Completing the square for HeH₈⁹⁺ as a centred square prism

Nucleus 1 (charge 2) is at (0,0,0); nuclei 2–5 (charge 1) are at height z = 0.6, 0.7 from the z axis, at azimuths 0°, 90°, 180° and 270°; nuclei 6–9 (charge 1) are at height z = −0.6, 0.7 from the z axis, at azimuths 0°, 90°, 180° and 270°. They are held fixed. An electron in ℝ³, at distances r₁, …, r₉ from them, has H = −½Δ − 2/r₁ − 1/r₂ − … − 1/r₉ in atomic units. We bound its ground energy E from below by an inequality that holds point by point.

Bounds are rounded outwards (lower ones down, upper ones up). Gaps, and the percentages of them closed, come from the printed numbers.

For any real vector field F, ‖∇ψ + Fψ‖² ≥ 0 shows that E is at least the infimum of W = V + ½div F − ½|F|², V being H's potential. With unit vectors uᵢ pointing away from the nuclei, div uᵢ = 2/rᵢ. So F = 2u₁ + u₂ + u₃ + u₄ + u₅ + u₆ + u₇ + u₈ + u₉ cancels V exactly, but reaches |F| = 10 far away and proves only E ≥ −50.

The point group D₄h makes the sites within {2–9} equivalent. The distances are
site | to 1 | to 2–9
1 | – | 0.922 (×8)
2 | 0.922 | 0.990 (×2), 1.2, 1.4, 1.56 (×2), 1.84

Keep those cusps but let F = Σ fᵢuᵢ weaken with tᵢ = rᵢ/(rᵢ + 1). Then V + ½div F = Σ [(fᵢ − Zᵢ)/rᵢ + ½uᵢ·∇fᵢ], Zᵢ being the charges. Tuning the coefficients, and then searching among round ones nearby, gives
f₁ = 2 − 1.1t₁ + 2.6t₁² + 2.1t₁(t₂+t₃+t₄+t₅+t₆+t₇+t₈+t₉),
f₂ = 1 − 2.4t₂ − 3.9t₂² + 1.2t₂t₁ + 1.1t₂(t₃+t₅) − 0.9t₂t₄ + 0.9t₂t₆ − 0.9t₂(t₇+t₉) + 1.7t₂t₈,
and the others by symmetry. Far away every t is 1, so Σ fᵢ = 20.3 + 8×(−2) = 4.3 and W = −9.245. At some nearer points, in floating point, with W from the two rounded columns before it:
point | all tᵢ | all fᵢ | V + ½div F | ½F² | W
midway 1–2 | 0.32 0.32 0.46 0.52 0.46 0.49 0.54 0.58 0.54 | 4.50 0.28 −0.29 −0.54 −0.29 −0.43 −0.64 −0.94 −0.64 | −8.443 | 1.747 | −10.190
midway 2–3 | 0.44 0.33 0.33 0.53 0.53 0.56 0.56 0.62 0.62 | 5.77 0.27 0.27 −0.49 −0.49 −0.65 −0.65 −1.01 −1.01 | −7.479 | 2.834 | −10.313
midway 2–6 | 0.41 0.38 0.54 0.60 0.54 0.38 0.54 0.60 0.54 | 5.54 0.12 −0.55 −0.93 −0.55 0.12 −0.55 −0.93 −0.55 | −7.354 | 3.096 | −10.450
midway 2–4 | 0.38 0.41 0.41 0.41 0.41 0.58 0.58 0.58 0.58 | 5.08 −0.05 −0.05 −0.05 −0.05 −0.82 −0.82 −0.82 −0.82 | −8.107 | 2.518 | −10.625
midway 2–7 | 0.33 0.44 0.44 0.56 0.56 0.44 0.44 0.56 0.56 | 4.69 −0.17 −0.17 −0.74 −0.74 −0.17 −0.17 −0.74 −0.74 | −7.974 | 2.770 | −10.744
At a nucleus W stays finite, but can depend on the direction of approach: −10.57 at 1 and −9.18 ± 1.28 at 2. The lowest value that a search finds is −10.745, at the distances 0.53, 0.78, 0.78, 1.3, 1.3, 0.78, 0.78, 1.3, 1.3 from the nuclei. Points prove nothing between them, so interval arithmetic covers space, up to symmetry, with about 100000 boxes, and proves W ≥ −10.75 in all of them and beyond. Hence E ≥ −10.75.

W is concave in the coefficients, so tuning them is a convex problem. The proved floors below come from unrounded coefficients, tuned with a penalty on their size and a margin far away to spare boxes; the last column is the optimum without those, on sample points and uncertified. If ten million boxes give no proof, the penalty is raised, and the table counts only the last try. Gaps are measured from the top of −10.3925 ≤ E ≤ −10.3888, which 18 Sturmian shells give in 2.4 s.
terms in fᵢ | coefficients | E ≥ | gap/(−E) | boxes | time | optimum
tᵢ | 2 | −12.8 | 23% | 2000 | 0.5 s | −12.7
up to tᵢ² | 4 | −11.9 | 15% | 80000 | 0.9 s | −11.8
up to tᵢ⁴ | 8 | −10.97 | 5.6% | 60000 | 0.5 s | −10.90
up to tᵢ², tᵢtⱼ | 11 | −10.55 | 1.6% | 4000000 | 39 s | −10.47
up to tᵢ³, tᵢtⱼ | 13 | −10.55 | 1.6% | 2000000 | 15 s | −10.45
up to tᵢ⁴, tᵢtⱼ, tᵢ²tⱼ, tᵢtⱼ² | 29 | −10.417 | 0.27% | 4000000 | 39 s | −10.397
Row 5's own tuning proved only −10.58, so it shows the floor of an earlier field in its family.

From the optimum −11.8, two more powers of tᵢ close 64% of the gap, and the products tᵢtⱼ instead close 94%. Leaving out one product and its symmetric partners lowers the optimum −10.47 to −10.53 for t₁t₂ (0.922 apart), but widens the fourth row's optimal gap by under a fifth for t₂t₃ (0.990 apart), t₂t₄ (1.4 apart), t₂t₆ (1.2 apart), t₂t₇ (1.56 apart) or t₂t₈ (1.84 apart).